Gap of a deformed AKLT model on a decorated snub square lattice

Put a spin 5/2 on each vertex of degree 5 of the snub square lattice (the hubs), and 4 spins 1 along each edge. Ω is the valence-bond state with one spin-½ singlet on each bond, and with its amplitudes multiplied by √6/2 for each spin 1 in the state Sᶻ = 0. H sums, over neighbouring pairs, the projector on their states that never occur in Ω, which is its unique ground state. Bound the gap Δ on all large tori.

All bounds and ranges are rounded outwards (lower limits down, upper ones up). The percentage width comes from the printed bounds.

A star is a hub with ℓ sites on each leg. Its zero-energy states are labelled by a free spin ½ at the end of each leg. Their Gram matrix is the hub's symmetrizer, with each site multiplying its leg's σᶻ by −1/7 and σˣ, σʸ by −3/7. Normalized to mean 1, it has the eigenvalues
ℓ = 1: 0.7606 (×10), 4576/5145 (×8), 7696/7203 (×2), 1.072 (×8), 1.509 (×2), 1.772 (×2)
ℓ = 2: 0.9554 (×10), 0.9778 (×8), 1.001 (×2), 1.021 (×8), 1.090 (×2), 1.136 (×2)

Neighbouring stars share 2ℓ − 4 sites. Let δ be the cosine of the least nonzero angle between their zero-energy spaces, which such Gram matrices determine. The projectors P on the stars' excited states obey {P,P′} ≥ −δ(P + P′), and other pairs commute. So ΣP has a gap of at least 1 − 5δ:
ℓ | shared sites b | (3/7)ᵇ, for comparison | δ ≤ | 1 − 5δ ≥ | seconds, including any work on the star's gap below
3 | 2 | 0.184 | 0.184 | 0.08 | 1
4 | 4 | 0.0337 | 0.0338 | 0.831 | 1

The star with ℓ = 1 can be diagonalized. Its lowest sectors:
Sᶻ | states | zero modes | next level ≥
1/2 | 216 | 10 | 0.0583
3/2 | 191 | 5 | 0.0717
5/2 | 147 | 1 | 0.1101
7/2 | 96 | 0 | 0.2043
9/2 | 51 | 0 | 0.7609
Longer legs are glued on one at a time, each sharing one site with the star. Parts with gaps e and e′, whose zero-energy spaces meet at cosine d, have a joint gap of at least [e + e′ − √((e − e′)² + 4ee′d²)]/2. A star's terms add up to at least eP, and no bond lies in more than two stars, so H ≥ (e/2)ΣP.
For ℓ = 3, a leg has e′ ≥ 0.4999. The steps have d ≤ 0.524, 0.511, 0.49, 0.467, 0.443 and leave e ≥ 0.0408, 0.0294, 0.022, 0.017, 0.0135. So Δ ≥ 0.0135 × 0.08/2 ≥ 0.000540.
For ℓ = 4, a leg has e′ ≥ 0.391. The steps have d ≤ 0.506, 0.494, 0.475, 0.449, 0.431 and leave e ≥ 0.0415, 0.0305, 0.0231, 0.0182, 0.0146. So Δ ≥ 0.0146 × 0.831/2 ≥ 0.00606.

Upper bound. Act on Ω with Σ(−1)ⁱuᵢOᵢ over the spins 1 of one edge, which by symmetry gives a state orthogonal to it. On that edge and its two hubs, Ω is an unknown mixture within 25 zero-energy states, so the trial energy lies between the extreme eigenvalues of a problem of that size:
O | u | trial energy
Sᶻ | 1, 1, 1, 1 | 0.557 to 0.671
Sᶻ | 5, −3, 3, −5 | 0.307 to 0.766
S⁺ | 1, 1, 1, 1 | 0.289 to 0.402
S⁺ | 5, 4, 4, 5 | 0.285 to 0.404

So the model is gapped, with 0.00606 ≤ Δ ≤ 0.402, a width of 98% of the upper bound.